Building Bazley's bound for ¹A₁′, ³E₁′ and ¹E₁′ in two electrons on five charges 5/4 (regular pentagon, R = 1.5 bohr)

Two electrons move in the continuum around fixed point charges: X(1), X(2), X(3), X(4) and X(5) go round a regular pentagon of side R, where R = 1.5. In atomic units Ĥ = h₁ + h₂ + 1/r₁₂, with h = −∇²/2 − (5/4)/r_X(1) − (5/4)/r_X(2) − (5/4)/r_X(3) − (5/4)/r_X(4) − (5/4)/r_X(5). Energies omit the Coulomb energy among the centres, 5·(25/16)/1.5 + 5·(25/16)/2.427 ≈ 8.427. The point group is D5h, with X(1) at (1.28, 0, 0) and the others placed by symmetry. In each of the sectors ¹A₁′ (totally symmetric), ³E₁′ (transforming like x) and ¹E₁′, the levels are E₀ ≤ E₁ ≤ …, with each multiplet counted once. Which configurations carry the lower bound on E₀?

Bounds are rounded outwards (lower ones down, upper ones up). Gaps and percentages come from the printed numbers.

The states of h below −0.92 are counted by the eigenvalues above 1 of its Birman–Schwinger kernel. Expanding that in 1425 Sturmians, with a bound on the rest, shows that eigenvalue number 29 is at most 0.971, so there are only 28: 5×a₁′ + 4×e₁′ + 3×a₂″ + 3×e₂′ + 2×e₁″ + e₂″. Gaussian orbitals |i⟩ approximate those, and e₂′ + 2×a₁′ + e₁″ + e₁′ more, marked °, allow for correlation. Bounds on their residuals prove h ≥ Σ eᵢ|i⟩⟨i| − 0.92(1 − P), where P projects on all 36. These are the main ones used below, with their radius about the centre of charge and their e:

orbital | √⟨r²⟩ | e
1a₁′ | 1.28 | −4.007
1e₁′ | 1.54 | −3.288
1a₂″ | 1.79 | −2.412
1e₂′ | 1.84 | −2.373
2a₁′ | 2.2 | −2.057
1e₁″ | 2.3 | −1.762
3a₁′ | 2.4 | −1.738
2e₁′ | 3.0 | −1.595
4a₁′ | 4.0 | −1.201
4e₁′ | 5.1 | −0.958
6a₁′° | 3.2 | −0.648
5e₁′° | 3.3 | −0.414

Without repulsion a configuration has its bare energy, the sum of its e. A state with an electron outside P is only known to lie above −4.007 − 0.92 = −4.927, a ceiling on every bound from these orbitals. Bazley's projection restores part of the repulsion: by Cauchy–Schwarz, 1/r₁₂ is at least the operator that is (Q r₁₂ Q)⁻¹ on a set Q of configurations and 0 elsewhere, so that replacement lowers every level. A bound is set either by an eigenvalue of the matrix inside Q or by something left outside. Q starts from the lowest configuration. Each later step adds the lowest one outside if that holds the bound down, and otherwise the one that gains most at that step. The first few give a certificate: with their bare energies D on a diagonal and a rounded matrix M ≥ Q r₁₂ Q, completing squares in D + M⁻¹ − x leaves as many negative ones as there are eigenvalues below x. That is done with the exact M⁻¹ and shown rounded, without terms under 0.0005, and rounding M and x can leave it a little below the table's row for the same configurations. The conclusions use each table's last row, and not these short certificates.

¹A₁′ has 7·8/2 (a₁′⊗a₁′) + 5·6/2 (e₁′⊗e₁′) + 3·4/2 (a₂″⊗a₂″) + 4·5/2 (e₂′⊗e₂′) + 3·4/2 (e₁″⊗e₁″) + 1·2/2 (e₂″⊗e₂″) = 66 configurations. From above, 64 correlated Gaussians give −7.3186, which leaves 0.6954 to recover from bare (1a₁′)².

added to Q | its bare energy | bound set by | E₀ ≥ | recovered
(1a₁′)² | −4.007 − 4.007 = −8.014 | Q's matrix | −7.413 | 86.4%
(1e₁′)² | −3.288 − 3.288 = −6.576 | Q's matrix | −7.383 | 90.7%
1a₁′ 2a₁′ | −4.007 − 2.057 = −6.064 | Q's matrix | −7.367 | 93.0%
1e₁′ 2e₁′ | −3.288 − 1.595 = −4.883 | Q's matrix | −7.364 | 93.5%
(1a₂″)² | −2.412 − 2.412 = −4.824 | Q's matrix | −7.361 | 93.9%
1a₁′ 4a₁′ | −4.007 − 1.201 = −5.208 | Q's matrix | −7.358 | 94.3%
1a₁′ 6a₁′° | −4.007 − 0.648 = −4.655 | Q's matrix | −7.355 | 94.8%
all 66 |  | Q's matrix | −7.338 | 97.2%

For the first three, with x = −7.368:

rows of M | rows of M⁻¹, to four decimals | diagonal of D + M⁻¹ − x
1.664  −0.499  −0.406 | 0.6700  0.1546  0.0930 | 0.0240
−0.499  1.940  0.370 | 0.1546  0.5674  −0.0637 | 1.3594
−0.406  0.370  2.310 | 0.0930  −0.0637  0.4594 | 1.7634

The quadratic form is about 1.763(v₃ + 0.053v₁ − 0.036v₂)² + 1.357(v₂ + 0.116v₁)² + 0.0007v₁². Outside Q nothing is below 1a₁′ 3a₁′ at −5.745, so E₀ ≥ −7.368, against the table's −7.367.

³E₁′ has 7·5 (a₁′⊗e₁′) + 5·4 (e₁′⊗e₂′) + 3·3 (a₂″⊗e₁″) + 4·3/2 (e₂′⊗e₂′) + 3·1 (e₁″⊗e₂″) = 73 configurations. From above, 64 correlated Gaussians give −6.7981, which leaves 0.4969 to recover from bare 1a₁′ 1e₁′.

added to Q | its bare energy | bound set by | E₀ ≥ | recovered
1a₁′ 1e₁′ | −4.007 − 3.288 = −7.295 | Q's matrix | −6.841 | 91.4%
1e₁′ 2a₁′ | −3.288 − 2.057 = −5.345 | Q's matrix | −6.829 | 93.8%
1e₁′ 1e₂′ | −3.288 − 2.373 = −5.661 | Q's matrix | −6.821 | 95.4%
1a₁′ 2e₁′ | −4.007 − 1.595 = −5.602 | Q's matrix | −6.818 | 96.0%
1e₁′ 4a₁′ | −3.288 − 1.201 = −4.489 | Q's matrix | −6.816 | 96.4%
1e₁′ 6a₁′° | −3.288 − 0.648 = −3.936 | Q's matrix | −6.814 | 96.8%
1a₁′ 5e₁′° | −4.007 − 0.414 = −4.421 | Q's matrix | −6.812 | 97.2%
all 73 |  | Q's matrix | −6.805 | 98.6%

For the first three, with x = −6.824:

rows of M | rows of M⁻¹, to four decimals | diagonal of D + M⁻¹ − x
2.21  −0.43  −0.35 | 0.4777  0.0737  0.0687 | 0.0067
−0.43  2.62  0.18 | 0.0737  0.3952  −0.0202 | 1.8742
−0.35  0.18  2.24 | 0.0687  −0.0202  0.4588 | 1.6218

The quadratic form is about 1.874(v₂ + 0.039v₁ − 0.011v₃)² + 1.622(v₃ + 0.043v₁)² + 0.0008v₁². Outside Q nothing is below 1a₁′ 2e₁′ at −5.602, so E₀ ≥ −6.824, against the table's −6.821.

¹E₁′ has 7·5 (a₁′⊗e₁′) + 5·4 (e₁′⊗e₂′) + 3·3 (a₂″⊗e₁″) + 4·5/2 (e₂′⊗e₂′) + 3·1 (e₁″⊗e₂″) + 1·2/2 (e₂″⊗e₂″) = 78 configurations. From above, 128 correlated Gaussians give −6.5090, which leaves 0.7860 to recover from bare 1a₁′ 1e₁′.

added to Q | its bare energy | bound set by | E₀ ≥ | recovered
1a₁′ 1e₁′ | −4.007 − 3.288 = −7.295 | Q's matrix | −6.626 | 85.1%
1e₁′ 1e₂′ | −3.288 − 2.373 = −5.661 | Q's matrix | −6.596 | 88.9%
1a₁′ 2e₁′ | −4.007 − 1.595 = −5.602 | Q's matrix | −6.584 | 90.5%
1a₁′ 5e₁′° | −4.007 − 0.414 = −4.421 | Q's matrix | −6.580 | 91.0%
1a₁′ 4e₁′ | −4.007 − 0.958 = −4.965 | Q's matrix | −6.574 | 91.7%
1e₁′ 3a₁′ | −3.288 − 1.738 = −5.026 | Q's matrix | −6.571 | 92.1%
1a₂″ 1e₁″ | −2.412 − 1.762 = −4.174 | Q's matrix | −6.568 | 92.5%
all 78 |  | Q's matrix | −6.548 | 95.0%

For the first three, with x = −6.585:

rows of M | rows of M⁻¹, to four decimals | diagonal of D + M⁻¹ − x
1.494  −0.453  −0.334 | 0.7300  0.1467  0.0723 | 0.0200
−0.453  2.184  0.143 | 0.1467  0.4887  −0.0068 | 1.4127
−0.334  0.143  3.081 | 0.0723  −0.0068  0.3327 | 1.3157

The quadratic form is about 1.413(v₂ + 0.104v₁ − 0.005v₃)² + 1.316(v₃ + 0.056v₁)² + 0.0007v₁². Outside Q nothing is below 1e₁′ 2a₁′ at −5.345, so E₀ ≥ −6.585, against the table's −6.584.

Taking out of the full Q every configuration with an orbital of one symmetry lowers the bounds by:

orbitals | ¹A₁′ | ³E₁′ | ¹E₁′
a₁′ | 0.676 (to bare (1a₁′)²) | 0.490 (to bare 1a₁′ 1e₁′) | 0.747 (to bare 1a₁′ 1e₁′)
e₁′ | 0.037 | 0.490 (to bare 1a₁′ 1e₁′) | 0.747 (to bare 1a₁′ 1e₁′)
e₂′ | 0.003 | 0.009 | 0.038
a₂″ | 0.005 | 0.001 | 0.006
e₁″ | 0.002 | 0.001 | 0.007
e₂″ | under 0.001 | under 0.001 | 0.001

The full bounds took 31 s. In the vector that attains each (uncertified), the slack comes from the projected repulsion and from replacing h by e. Those two parts reach from the unrounded bound up to that vector's own true energy, and so need not add up to the gap to the Gaussians' upper bound. That gap is also given relative to the ionization energy (the ion's ground energy, from a separate trial function, less this level's upper bound: −4.007 + 7.318 = 3.311 for ¹A₁′, −4.007 + 6.798 = 2.791 for ³E₁′, −4.007 + 6.509 = 2.502 for ¹E₁′).

sector | leading weights | true − projected repulsion | ⟨h₁ + h₂⟩ − bare | gap
¹A₁′ | (1a₁′)² 0.972, (1e₁′)² 0.019, 1a₁′ 2a₁′ 0.0058 | 0.6533 − 0.6301 = 0.0232 | 0.0010 | 0.0194 (0.59%)
³E₁′ | 1a₁′ 1e₁′ 0.993, 1e₁′ 2a₁′ 0.0023, 1e₁′ 1e₂′ 0.0022 | 0.4840 − 0.4788 = 0.0052 | 0.0014 | 0.0069 (0.25%)
¹E₁′ | 1a₁′ 1e₁′ 0.975, 1e₁′ 1e₂′ 0.014, 1a₁′ 2e₁′ 0.0062 | 0.7533 − 0.7033 = 0.0500 | 0.0017 | 0.0390 (1.6%)